What does it cost to align the spins of Nb⁸⁺?

Nb⁸⁺ (arsenic-like niobium) has 33 electrons and a fixed nucleus, with H = Σᵢ(−½∇ᵢ² − 41/rᵢ) + W (continuum, nonrelativistic, atomic units), where W sums 1/rᵢⱼ over 528 pairs. Bound the lowest energy E(S) at total spin S = 1/2, 5/2, 11/2, 15/2, 21/2, 23/2, 25/2, 31/2 and 33/2, and compare it with the ground state's, E₀.

Bounds, including those on the percentage cost of full polarization, are rounded outwards (lower ones down, upper ones up). Gaps and percentages come from the printed numbers.

The Hartree–Fock determinant [Ar] 3d¹⁰ 4s² 4p³ ⁴S° gives E₀ ≤ −3735. A multiplet of spin S or more has a component with 33/2 + S electrons up and 33/2 − S down, which fill levels separately. Without W, shell n holds n² of each at −840.5/n²:

S | up, by shell | down, by shell | Σ 1/(2n²) | E(S) ≥
1/2 | 1 + 4 + 9 + 3 | 1 + 4 + 9 + 2 | 101/32 | −5306
5/2 | 1 + 4 + 9 + 5 | 1 + 4 + 9 | 101/32 | −5306
11/2 | 1 + 4 + 9 + 8 | 1 + 4 + 6 | 37/12 | −5184
15/2 | 1 + 4 + 9 + 10 | 1 + 4 + 4 | 437/144 | −5102
21/2 | 1 + 4 + 9 + 13 | 1 + 4 + 1 | 853/288 | −4979
23/2 | 1 + 4 + 9 + 14 | 1 + 4 | 47/16 | −4938
25/2 | 1 + 4 + 9 + 15 | 1 + 3 | 91/32 | −4781
31/2 | 1 + 4 + 9 + 16 + 2 | 1 | 127/50 | −4270
33/2 | 1 + 4 + 9 + 16 + 3 | 0 | 103/50 | −3463

This already excludes S = 33/2 for the ground state. Smearing the 33 electrons to Gaussians of width s lowers their repulsion, and their difference from a screening charge (charges q shaped like exp(−r²/a²)) has a positive Coulomb energy. Dropping that square gives Onsager's inequality W ≥ Σᵢu(rᵢ) − D, with u(r) = maxₛ[Σq erf(r/√(a² + s²))/r − 1/(√(2π)s)] and D = ΣΣqq′/√(π(a² + a′²)). That leaves independent electrons, whose lowest levels we add up. In −½∇² − 41/r + u with no condition on the spin, (q, a) = (1.8, 0.037), (6.2, 0.11), (16.7, 0.33), (8.2, 0.84) gives D ≤ 1348.70 and, per electron, the lower bounds 1s² −691.86, 2s² −101.89, 2p⁶ −94.89, 3s² −22.11, 3p⁶ −19.32, 3d¹⁰ −14.05, 4s² −7.11, 4p³ −6.20, so E₀ ≥ −2490.30 − 1348.70 ≥ −3839.

Refitting the screening for each S, and taking a determinant of that spin, brackets each excitation energy:

S | determinant | E(S) ≤ | E(S) ≥ | E(S) − E₀
1/2 | [Ar] 3d¹⁰ 4s² 4p³ | −3735 | −3839 | 0 to 104
5/2 | [Ar] 3d¹⁰ 4s 4p³ 4d | −3733 | −3837 | 0 to 106
11/2 | [Ar] 3d⁷ 4s 4p³ 4d⁴ | −3707 | −3806 | 0 to 132
15/2 | [Ar] 3d⁵ 4s 4p³ 4d⁵ 5s | −3684 | −3780 | 0 to 155
21/2 | [Ne] 3s² 3p³ 3d⁵ 4s 4p³ 4d⁵ 4f⁴ | −3630 | −3719 | 16 to 209
23/2 | [Ne] 3s 3p³ 3d⁵ 4s 4p³ 4d⁵ 4f⁵ | −3608 | −3695 | 40 to 231
25/2 | 1s² 2s² 2p⁵ 3s 3p³ 3d⁵ 4s 4p³ 4d⁵ 4f⁶ | −3510 | −3592 | 143 to 329
31/2 | 1s² 2s 2p³ 3s 3p³ 3d⁵ 4s 4p³ 4d⁵ 4f⁷ 5s 5p | −3190 | −3254 | 481 to 649
33/2 | 1s 2s 2p³ 3s 3p³ 3d⁵ 4s 4p³ 4d⁵ 4f⁷ 5s 5p² | −2473 | −2523 | 1212 to 1366

Here are the certificates for four of these rows. For S = 15/2, (q, a) = (1.8, 0.037), (6.4, 0.11), (12.7, 0.32), (11.9, 0.89) and D ≤ 1214.44 (the unrounded sum of self-energies near 34.9, 149, 201, 63.5 and cross terms near 112, 80.1, 27.1, 271, 95.8, 180). For S = 21/2, (q, a) = (1.7, 0.037), (6.4, 0.11), (10.1, 0.3), (14.6, 0.86) and D ≤ 1149.22 (the unrounded sum of self-energies near 31.2, 149, 136, 98.9 and cross terms near 106, 64.1, 32.5, 228, 122, 183). For S = 25/2, (q, a) = (1.7, 0.037), (5.6, 0.11), (9.1, 0.29), (16.4, 0.83) and D ≤ 1078.93 (the unrounded sum of self-energies near 31.2, 114, 114, 129 and cross terms near 92.6, 59.7, 37.9, 185, 124, 192). For S = 33/2, (q, a) = (2.2, 0.065), (7.1, 0.2), (14, 0.55), (9.5, 1.1) and D ≤ 854.88 (the unrounded sum of self-energies near 29.7, 101, 142, 32.7 and cross terms near 83.8, 62.8, 21.4, 192, 68.1, 122). Lower bounds on the filled levels:

subshell | S = 15/2 | S = 21/2 | S = 25/2 | S = 33/2
1s | 1↑ 1↓ −698.13 | 1↑ 1↓ −702.82 | 1↑ 1↓ −709.84 | 1↑ −743.51
2s | 1↑ 1↓ −108.01 | 1↑ 1↓ −111.30 | 1↑ 1↓ −115.54 | 1↑ −130.85
2p | 3↑ 3↓ −101.09 | 3↑ 3↓ −104.55 | 3↑ 2↓ −109.30 | 3↑ −127.13
3s | 1↑ 1↓ −26.00 | 1↑ 1↓ −27.88 | 1↑ −29.45 | 1↑ −34.77
3p | 3↑ 3↓ −23.30 | 3↑ −25.24 | 3↑ −26.93 | 3↑ −32.79
3d | 5↑ −18.37 | 5↑ −20.48 | 5↑ −22.40 | 5↑ −28.84
4s | 1↑ −8.33 | 1↑ −8.85 | 1↑ −9.21 | 1↑ −10.86
4p | 3↑ −7.35 | 3↑ −7.85 | 3↑ −8.23 | 3↑ −9.94
4d | 5↑ −5.67 | 5↑ −6.14 | 5↑ −6.50 | 5↑ −8.16
4f | 1↑ −3.80 | 4↑ −4.19 | 6↑ −4.43 | 7↑ −5.70
5s | empty | empty | empty | 1↑ −4.51
5p | empty | empty | empty | 2↑ −4.14

So E(15/2) ≥ −2565.00 − 1214.44 ≥ −3780, E(21/2) ≥ −2569.28 − 1149.22 ≥ −3719, E(25/2) ≥ −2512.48 − 1078.93 ≥ −3592 and E(33/2) ≥ −1667.26 − 854.88 ≥ −2523. As −3719 > −3735, every ground state of Nb⁸⁺ has S ≤ 19/2. S = 15/2 is not excluded: its determinant is 51 above the best one, but its gap is 96. Between neighbouring rows the bounds prove E(23/2) < E(25/2), E(25/2) < E(31/2) and E(31/2) < E(33/2).

Each gap, split by evaluating the steps in the determinant, against its exchange energy X (uncertified):

S | gap | smearing loss | dropped square | the rest | X | gap/X
1/2 | 104 | 45 | 57 | 2 | 111 | 0.94
5/2 | 104 | 45 | 57 | 2 | 112 | 0.93
11/2 | 99 | 43 | 55 | 1 | 109 | 0.91
15/2 | 96 | 41 | 53 | 2 | 107 | 0.90
21/2 | 89 | 38 | 49 | 2 | 107 | 0.83
23/2 | 87 | 37 | 48 | 2 | 107 | 0.81
25/2 | 82 | 35 | 45 | 2 | 104 | 0.79
31/2 | 64 | 26 | 36 | 2 | 97.7 | 0.66
33/2 | 50 | 18 | 30 | 2 | 88.3 | 0.57

From S = 1/2 to 33/2 the antiparallel pairs, which no Fermi hole keeps apart, go from 272 to 0, and the smearing loss from 41% to 20% of X. Full polarization costs between 32.4% and 35.6% of the total binding energy.